An exotic atom with one p̄, three K⁻ and two π⁻ around a charge 7

One p̄, three K⁻ and two π⁻, with masses rounded to 6.7, 7/2 and 1, move in the continuum around a fixed point charge, with Coulomb forces alone: H = Σ (pᵢ²/(2mᵢ) − 7/rᵢ) + Σ 1/rᵢⱼ. The K⁻ are bosons. The π⁻ are bosons. Bound the lowest energy E.

Final and intermediate bounds are rounded outwards (lower ones down, upper ones up). Gaps come from the printed bounds.

1. No repulsion. The 1s orbitals have exponents 46.9, 49/2 and 7 and energies −164.15, −343/4 and −49/2, so E ≥ −164.15 − 3·(343/4) − 2·(49/2) = −470.4.

2. Pair projections. By Cauchy–Schwarz, 1/rᵢⱼ is at least 1/⟨rᵢⱼ⟩ times the projector on both being in 1s. For 1s exponents a and b, ⟨r⟩ = 3/(2a) + 3/(2b) − (3a² + 7ab + 3b²)/(2(a + b)³). With lengths in units of 1/7:
p̄K⁻: ⟨r⟩ = 3/13.4 + 3/7 − (3·6.7² + 7·6.7·(7/2) + 3·(7/2)²)/(2·10.2³) ≤ 0.4944, and 7/0.4944 ≥ 14.15
p̄π⁻: ⟨r⟩ = 3/13.4 + 3/2 − (3·6.7² + 7·6.7 + 3·1²)/(2·7.7³) ≤ 1.522, and 7/1.522 ≥ 4.59
K⁻K⁻: ⟨r⟩ = 35/(16·(7/2)) = 0.625, and 7/0.625 = 11.2
K⁻π⁻: ⟨r⟩ = 3/7 + 3/2 − (3·(7/2)² + 7·(7/2) + 3·1²)/(2·(9/2)³) ≤ 1.577, and 7/1.577 ≥ 4.43
π⁻π⁻: ⟨r⟩ = 35/16 ≤ 2.188, and 7/2.188 ≥ 3.19
Leaving 1s costs at least 123.1 for p̄, 64.3 for K⁻ and 18.3 for π⁻. The projectors commute, so it's enough to list the extra energy by how many of each species stay in 1s:
(1, 3, 2): 3·14.15 + 2·4.59 + 3·11.2 + 6·4.43 + 3.19 = 115
(1, 3, 1): 18.3 + 3·14.15 + 4.59 + 3·11.2 + 3·4.43 = 112.23
(1, 3, 0): 2·18.3 + 3·14.15 + 3·11.2 = 112.65
(1, 2, 2): 64.3 + 2·14.15 + 2·4.59 + 11.2 + 4·4.43 + 3.19 = 133.89
(1, 2, 1): 64.3 + 18.3 + 2·14.15 + 4.59 + 11.2 + 2·4.43 = 135.55
(1, 2, 0): 64.3 + 2·18.3 + 2·14.15 + 11.2 = 140.4
(0, 3, 2): 123.1 + 3·11.2 + 6·4.43 + 3.19 = 186.47
In all other cases the excitations alone cost more than the first row. The least is at (1, 3, 1), so E ≥ −470.4 + 112.23 ≥ −358.2.

3. A trial state. The orbital e^(−ar) has ⟨p²⟩ = a² and ⟨1/r⟩ = a, and repels e^(−br) by ab(a² + 3ab + b²)/(a + b)³. Use e^(−45r) for p̄, e^(−20r) for K⁻ and e^(−3r) for π⁻.
p̄: 45²/13.4 − 7·45 ≤ −163.8
K⁻: 20²/7 − 7·20 ≤ −82.8
π⁻: 3²/2 − 7·3 = −16.5
p̄K⁻: ⟨1/r⟩ = 45·20·(45² + 3·45·20 + 20²)/65³ ≤ 16.80
p̄π⁻: ⟨1/r⟩ = 45·3·(45² + 3·45·3 + 3²)/48³ ≤ 2.98
K⁻K⁻: ⟨1/r⟩ = 5·20/8 = 12.5
K⁻π⁻: ⟨1/r⟩ = 20·3·(20² + 3·20·3 + 3²)/23³ ≤ 2.91
π⁻π⁻: ⟨1/r⟩ = 5·3/8 ≤ 1.88
E ≤ −163.8 − 3·82.8 − 2·16.5 + 3·16.80 + 2·2.98 + 3·12.5 + 6·2.91 + 1.88 = −332.

Result: −358.2 ≤ E ≤ −332. The gap is 18.9% of the trial energy's rise above step 1, 138.4. The trial orbitals correspond to charges of about 6.72 for p̄, 5.71 for K⁻ and 3.00 for π⁻. Step 2 is limited by the escape of one π⁻ from 1s, which saves 2.77 against (1, 3, 2).

Second case. One p̄, three K⁻ and two π⁻, with masses rounded to 6.7, 7/2 and 1, move in the continuum around a fixed point charge, with Coulomb forces alone: H = Σ (pᵢ²/(2mᵢ) − 20/rᵢ) + Σ 1/rᵢⱼ.

1. No repulsion. The 1s orbitals have exponents 134, 70 and 20 and energies −1340, −700 and −200, so E ≥ −1340 − 3·700 − 2·200 = −3840.

2. Pair projections. With lengths in units of 1/20:
p̄K⁻: ⟨r⟩ = 3/13.4 + 3/7 − (3·6.7² + 7·6.7·(7/2) + 3·(7/2)²)/(2·10.2³) ≤ 0.4944, and 20/0.4944 ≥ 40.45
p̄π⁻: ⟨r⟩ = 3/13.4 + 3/2 − (3·6.7² + 7·6.7 + 3·1²)/(2·7.7³) ≤ 1.522, and 20/1.522 ≥ 13.14
K⁻K⁻: ⟨r⟩ = 35/(16·(7/2)) = 0.625, and 20/0.625 = 32
K⁻π⁻: ⟨r⟩ = 3/7 + 3/2 − (3·(7/2)² + 7·(7/2) + 3·1²)/(2·(9/2)³) ≤ 1.577, and 20/1.577 ≥ 12.68
π⁻π⁻: ⟨r⟩ = 35/16 ≤ 2.188, and 20/2.188 ≥ 9.14
Leaving 1s costs at least 1005 for p̄, 525 for K⁻ and 150 for π⁻.
(1, 3, 2): 3·40.45 + 2·13.14 + 3·32 + 6·12.68 + 9.14 = 328.85
(1, 3, 1): 150 + 3·40.45 + 13.14 + 3·32 + 3·12.68 = 418.53
(1, 3, 0): 2·150 + 3·40.45 + 3·32 = 517.35
(1, 2, 2): 525 + 2·40.45 + 2·13.14 + 32 + 4·12.68 + 9.14 = 724.04
(0, 3, 2): 1005 + 3·32 + 6·12.68 + 9.14 = 1186.22
In all other cases the excitations alone cost more than the first row. The least is at (1, 3, 2), so E ≥ −3840 + 328.85 ≥ −3511.2.

3. A trial state. Use e^(−130r) for p̄, e^(−66r) for K⁻ and e^(−16r) for π⁻.
p̄: 130²/13.4 − 20·130 ≤ −1338.8
K⁻: 66²/7 − 20·66 ≤ −697.7
π⁻: 16²/2 − 20·16 = −192
p̄K⁻: ⟨1/r⟩ = 130·66·(130² + 3·130·66 + 66²)/196³ ≤ 53.56
p̄π⁻: ⟨1/r⟩ = 130·16·(130² + 3·130·16 + 16²)/146³ ≤ 15.64
K⁻K⁻: ⟨1/r⟩ = 5·66/8 = 41.25
K⁻π⁻: ⟨1/r⟩ = 66·16·(66² + 3·66·16 + 16²)/82³ ≤ 14.91
π⁻π⁻: ⟨1/r⟩ = 5·16/8 = 10
E ≤ −1338.8 − 3·697.7 − 2·192 + 3·53.56 + 2·15.64 + 3·41.25 + 6·14.91 + 10 ≤ −3400.7.

Result: −3511.2 ≤ E ≤ −3400.7. The gap is 25.2% of the trial energy's rise above step 1, 439.3. The trial orbitals correspond to charges of about 19.4 for p̄, 18.9 for K⁻ and 16.0 for π⁻.

Third case. One p̄, three K⁻ and two π⁻, with masses rounded to 6.7, 7/2 and 1, move in the continuum around a fixed point charge, with Coulomb forces alone: H = Σ (pᵢ²/(2mᵢ) − 30/rᵢ) + Σ 1/rᵢⱼ.

1. No repulsion. The 1s orbitals have exponents 201, 105 and 30 and energies −3015, −1575 and −450, so E ≥ −3015 − 3·1575 − 2·450 = −8640.

2. Pair projections. With lengths in units of 1/30:
p̄K⁻: ⟨r⟩ = 3/13.4 + 3/7 − (3·6.7² + 7·6.7·(7/2) + 3·(7/2)²)/(2·10.2³) ≤ 0.4944, and 30/0.4944 ≥ 60.67
p̄π⁻: ⟨r⟩ = 3/13.4 + 3/2 − (3·6.7² + 7·6.7 + 3·1²)/(2·7.7³) ≤ 1.522, and 30/1.522 ≥ 19.71
K⁻K⁻: ⟨r⟩ = 35/(16·(7/2)) = 0.625, and 30/0.625 = 48
K⁻π⁻: ⟨r⟩ = 3/7 + 3/2 − (3·(7/2)² + 7·(7/2) + 3·1²)/(2·(9/2)³) ≤ 1.577, and 30/1.577 ≥ 19.02
π⁻π⁻: ⟨r⟩ = 35/16 ≤ 2.188, and 30/2.188 ≥ 13.71
Leaving 1s costs at least 2261.2 for p̄, 1181.2 for K⁻ and 337.5 for π⁻.
(1, 3, 2): 3·60.67 + 2·19.71 + 3·48 + 6·19.02 + 13.71 = 493.26
(1, 3, 1): 337.5 + 3·60.67 + 19.71 + 3·48 + 3·19.02 = 740.28
(1, 2, 2): 1181.2 + 2·60.67 + 2·19.71 + 48 + 4·19.02 + 13.71 = 1479.75
(0, 3, 2): 2261.2 + 3·48 + 6·19.02 + 13.71 = 2533.03
In all other cases the excitations alone cost more than the first row. The least is at (1, 3, 2), so E ≥ −8640 + 493.26 ≥ −8146.8.

3. A trial state. Use e^(−200r) for p̄, e^(−100r) for K⁻ and e^(−26r) for π⁻.
p̄: 200²/13.4 − 30·200 ≤ −3014.9
K⁻: 100²/7 − 30·100 ≤ −1571.4
π⁻: 26²/2 − 30·26 = −442
p̄K⁻: ⟨1/r⟩ = 200·100·(200² + 3·200·100 + 100²)/300³ ≤ 81.49
p̄π⁻: ⟨1/r⟩ = 200·26·(200² + 3·200·26 + 26²)/226³ ≤ 25.36
K⁻K⁻: ⟨1/r⟩ = 5·100/8 = 62.5
K⁻π⁻: ⟨1/r⟩ = 100·26·(100² + 3·100·26 + 26²)/126³ ≤ 24.02
π⁻π⁻: ⟨1/r⟩ = 5·26/8 = 16.25
E ≤ −3014.9 − 3·1571.4 − 2·442 + 3·81.49 + 2·25.36 + 3·62.5 + 6·24.02 + 16.25 ≤ −7970.0.

Result: −8146.8 ≤ E ≤ −7970.0. The gap is 26.4% of the trial energy's rise above step 1, 670. The trial orbitals correspond to charges of about 29.9 for p̄, 28.6 for K⁻ and 26.0 for π⁻.